A donor in an oblate valley

The masses along x, y and z are 1, 1 and 0.5. In effective atomic units H = ½p_x² + ½p_y² + p_z² − 1/r. Enclose E, the third level with L_z = m = 2 and odd parity under z → −z, in the 3D continuum.

Bounds are rounded outwards (lower ones down, upper ones up). Gaps and percentages come from the printed numbers.

Lowering every inverse mass to 1 leaves a Coulomb level with n = 6, so E ≥ −1/(2·1·6²) ≥ −0.01389.

To prove E ≥ ε, show that H − ε has at most two negative eigenvalues. For a share t of the kinetic energy, write H − ε = [t(p² + λ²)/2 − 1/r] + W. The bracket is diagonal in the Sturmians, which are Coulomb functions with the common exponent λ and ⟨1/r⟩ = 1. Its entries are tλn − 1, with n = radial nodes + ℓ + 1, so only the first few are negative. W is a sum of squares ‖Xψ‖². Projecting each Xψ on a few Sturmians can only lower it, and leaves a finite matrix (Bazley–Fox).

Take t = 1, λ = 0.16 and ε = −0.01281, so that W = 0.5p_z² + 0.00001. Drop the last term, which is positive. Let c₁ to c₉ be ψ's coefficients on (nℓ) = 4f, 5f, 6f, 6h, 7f, 7h, 8f, 8h, 8k. The bracket is nonnegative on all others, and on these it gives
  −0.36c₁² − 0.2c₂² − 0.04c₃² − 0.04c₄² + 0.12c₅² + 0.12c₆² + 0.28c₇² + 0.28c₈² + 0.28c₉².
Projected on n ≤ 7, the term in p_z² adds
  0.1064(c₁ + 0.3453c₂ − (3/128)c₃ − (21√5/64)c₄ − 0.04992c₅ − 0.2471c₆ − 0.02365c₇ − 0.09000c₈)²
  + 0.1172(c₂ + (22√2/75)c₃ + 0.03373c₄ − 0.1446c₅ − 0.7157c₆ − 0.06851c₇ − 0.2607c₈)²
  + 0.1173(c₃ + (2√5/55)c₄ + (√30/20)c₅ + (√15/110)c₆ − (√330/110)c₇ − 0.6284c₈)²
  + 0.1434(c₄ + (7√3/138)c₆ − 0.07877c₈ − 0.8196c₉)²
  + 0.07333(c₅ + (√2/11)c₆ + (2√11/11)c₇ + (√13/11)c₈)²
  + 0.04980(c₆ + (√26/13)c₈ + 0.2073c₉)²
  + 0.04000(c₇)²
  + 0.04000(c₈)²
  + 0.04000(c₉)².
The sum has the diagonal −0.254, −0.0701, 0.0975, 0.162, 0.205, 0.239, 0.350, 0.392, 0.418. Eliminating c₉ down to c₁ gives the pivots 0.418, 0.391, 0.348, 0.234, 0.198, 0.124, 0.070, −0.126, −0.299. With only two negative pivots, E ≥ −0.01281.

Now every square is projected on n ≤ N + 1 and ℓ ≤ max ℓ + 1. The upper bound is Rayleigh–Ritz's on n ≤ N, with its own λ, and both are checked in interval arithmetic.
N | max ℓ | functions | λ | t | lower | upper | gap/binding | seconds, given λ
6 | 5 | 4 | 0.15 | 0.99997 | −0.01127 | −0.01042 | 0.077 | 0.02
8 | 7 | 9 | 0.15 | 0.98 | −0.011062 | −0.010939 | 0.011 | 0.03
10 | 9 | 16 | 0.15 | 0.97 | −0.011018 | −0.0109963 | 0.0020 | 0.02
13 | 12 | 30 | 0.2 | 0.55 | −0.01100588 | −0.01100471 | 1.1e-4 | 0.03
17 | 13 | 54 | 0.2 | 0.55 | −0.011005391 | −0.0110053555 | 3.2e-6 | 0.03
23 | 15 | 98 | 0.25 | 0.35 | −0.01100536142 | −0.01100536092 | 4.5e-8 | 0.04
The binding energy obeys 0.01100536092 ≤ −E ≤ 0.01100536142, and relative gaps use its lower end. The earlier lower bounds fall short of the best upper one by 26% (heaviest mass) and 16% (the worked projection).

At N = 13 and ε = −0.01100588, W = 0.225(p_x² + p_y²) + 0.725p_z² + 0.00000588. Without the term in p_x² + p_y², the bound is −0.0162; without p_z², the bound is −0.0177.

Keeping only the lowest angular momenta, at N = 13 and the same λ, with t searched afresh:
max ℓ | its weight in ψ at N = 23 (uncertified) | lower | upper
3 | 0.8937 | −0.0131 | −0.01041
5 | 0.0994 | −0.011105 | −0.010939
7 | 0.0066 | −0.0110088 | −0.0110006
9 | 2.6e-4 | −0.01100597 | −0.01100455

The best Ritz function's moments (uncertified) are ⟨1/r⟩ ≈ 0.0220, ⟨x² + y²⟩ ≈ 2720, ⟨z²⟩ ≈ 1290, ⟨p_x² + p_y²⟩ ≈ 0.0143 and ⟨p_z²⟩ ≈ 0.00384.

Other levels, bounded the same way:
sector | level | lower | upper | level − E ≥ | ≤
m = 0, even in z | 1 | −0.390903 | −0.390879 | −0.379898 | −0.379873
m = 0, odd in z | 1 | −0.080815 | −0.080808 | −0.069810 | −0.069802
m = 1, even in z | 1 | −0.107280 | −0.107279 | −0.096275 | −0.096273
m = 2, odd in z | 1 | −0.024246 | −0.024244 | −0.013241 | −0.013238

Varying the mass along z:
mass along z | binding at least | at most
0.15 | 0.006905 | 0.006907
0.35 | 0.009683 | 0.009684
0.5 | 0.011005 | 0.011006
0.7 | 0.012345 | 0.012346